Bounds on the charge gap of a C₁₂H₁₂ hydrocarbon with one hexagon in the Pariser–Parr–Pople model

The molecule is C₁₂H₁₂, with the SMILES C=CC1=CC=C(C=C)C(=C)C1=C. Its 12 carbons, numbered in that order, have one π orbital each, and the 12 bonds are 1–2–…–8, 9–10, 11–12, 3–11, 6–9 and 9–11. The Hamiltonian is H = −t Σ hᵢⱼ + U Σ nᵢ↑nᵢ↓ + Σ Vᵢⱼ(nᵢ − 1)(nⱼ − 1), where hᵢⱼ = Σσ (c†ᵢσ cⱼσ + h.c.) hops along a bond. Here t = 2.4 eV and U = 11.26 eV. The geometry is idealized as flat, with bonds of 1.4 Å, regular rings, radial bonds from the rings and 120° angles in the chains; 1–2–3–11 and 9–6–7–8 are trans. The last sum has each pair of atoms once. At r Å apart, Vᵢⱼ is Ohno's form U/√(1 + (Ur/14.4)²) rounded to 0.01 eV, which at the shortest distances gives 7.59 eV at 1.40 Å, 5.25 eV at 2.425 Å and 4.68 eV at 2.80 Å.

E(N) is the lowest energy of this finite lattice model with N π electrons and any spin. We bound Δ = E(13) + E(11) − 2E(12), the model's ionization energy less its electron affinity.

Bounds are rounded outwards (lower ones down, upper ones up). Differences and percentages come from the printed numbers.

The Hückel levels are ±5.6342, ±4.1217, ±3.2997, ±2.4000, ±1.8506 and ±0.5615 eV, so 12 free electrons close a shell below a gap of 1.1230 eV. Atom by atom, the frontier orbitals are (0.34, 0.08, −0.32, −0.26, 0.26, 0.32, −0.08, −0.34, −0.10, −0.45, 0.10, 0.45) at −0.5615 eV and (0.34, −0.08, −0.32, 0.26, 0.26, −0.32, −0.08, 0.34, −0.10, 0.45, −0.10, 0.45) at 0.5615 eV. The interaction alone is least for occupations such as 111111111110, 111111111111 and 211111111111, with 11, 12 and 13 electrons. The graph is bipartite, so particle–hole symmetry gives E(13) = E(11) + 11.26 eV.

energy | N = 11 | N = 12 | N = 13 | second difference
free electrons | −35.1739 | −35.7354 | −35.1739 | 1.1230
least interaction energy | 0 | 0 | 11.26 | 11.26
best determinant found (upper bounds) | −26.109 | −23.650 | −14.849 | 6.342
Lanczos vector (upper bounds) | −27.681 | −25.421 | −16.421 | 6.740

The Lanczos vectors have spins 1/2, 0 and 1/2. To prove Δ > 0, lower bounds on E(11) and E(13) must add up to more than 2×(−25.421) = −50.842 eV. For each N we minimize ⟨H⟩ over moments for which ⟨A†B⟩ is a positive semidefinite matrix and ⟨A†(Σnᵢ − N)⟩ = 0, averaging over the symmetry (1↔8, 2↔7, 3↔6, 4↔5, 9↔11, 10↔12), and verify the dual solution in interval arithmetic. For N = 11 and 13 every multiplet has a member with total Sᶻ = ½, so that is fixed too. Rung 0 draws A and B from 1, cᵢσ, nᵢ, nᵢ↑nᵢ↓, cᵢ↑cᵢ↓ and the spins Sᵢ, and each later rung adds a family, all together with adjoints, spin-rotated images and i ↔ j.

rung | added | most moments | seconds | E(11) ≥ | E(12) ≥ | E(13) ≥ | Δ ≥ | Δ ≤
0 | – | 468 | 1.4 | −37.078 | −35.736 | −25.818 | −12.054 | 27.370
1 | nᵢ↓cᵢ↑ on the 12 atoms | 672 | 2.3 | −33.136 | −30.435 | −21.876 | −4.170 | 16.768
2 | c†ᵢσ cⱼσ′ and cᵢσ cⱼσ′ on the 12 bonds | 1816 | 22 | −29.648 | −27.087 | −18.388 | 2.806 | 10.072
3 | Sᶻᵢcⱼ↑ + S⁻ᵢcⱼ↓ on the 12 bonds | 2506 | 37 | −29.190 | −26.544 | −17.930 | 3.722 | 8.986
4 | nᵢcⱼ↑ on the 12 bonds | 3628 | 97 | −28.782 | −26.222 | −17.522 | 4.538 | 8.342

Rung 2 is the first to prove Δ > 0. By the last, 12 electrons are favoured over both 11 and 13 for every chemical potential between −25.421 + 28.782 = 3.361 and −17.522 + 25.421 = 7.899 eV. From rung 2 on, the interaction provably widens the free gap of 1.1230 eV. The last brackets on the three energies are 1.101, 0.801 and 1.101 eV wide, which makes that on Δ 3.804 eV wide, or 56% of the trial states' |Δ|.

Rung 3 gives these bounds when it is told less about the sector.

rung 3 with | E(11) ≥ | E(12) ≥ | E(13) ≥ | Δ ≥ | Δ ≤
no condition on Sᶻ | −29.347 | −26.544 | −18.087 | 3.408 | 8.986
only ⟨Σnᵢ⟩ = N | −29.347 | −26.544 | −18.087 | 3.408 | 8.986

These are some of the last rung's uncertified moments, with the symmetry-averaged trial states' in brackets.

moment | N = 11 | N = 12 | N = 13
⟨n₁⟩ | 0.837 (0.832) | 1.000 (1.000) | 1.163 (1.168)
⟨n₂⟩ | 1.001 (1.028) | 1.000 (1.000) | 0.999 (0.972)
⟨n₃⟩ | 0.912 (0.884) | 1.000 (1.000) | 1.088 (1.116)
⟨n₄⟩ | 0.927 (0.926) | 1.000 (1.000) | 1.073 (1.074)
⟨n₉⟩ | 1.000 (1.026) | 1.000 (1.000) | 1.000 (0.974)
⟨n₁₀⟩ | 0.822 (0.805) | 1.000 (1.000) | 1.178 (1.195)
Σ⟨nᵢ↑nᵢ↓⟩ | 1.722 (1.878) | 2.073 (2.135) | 2.722 (2.878)

For the plain Hubbard model on the same graph, in units of t, rung 3 gives:

model | E(11) | E(12) | E(13) | Δ ≥ | trial Δ | Δ ≤
Hubbard, U = 1t | [−12.478, −12.384] | [−12.241, −12.154] | [−11.478, −11.384] | 0.352 | 0.540 | 0.714
Hubbard, U = 2t | [−10.816, −10.554] | [−10.149, −9.932] | [−8.816, −8.554] | 0.232 | 0.756 | 1.190
Hubbard, U = 4t | [−8.591, −8.020] | [−7.218, −6.831] | [−4.591, −4.020] | 0.480 | 1.622 | 2.396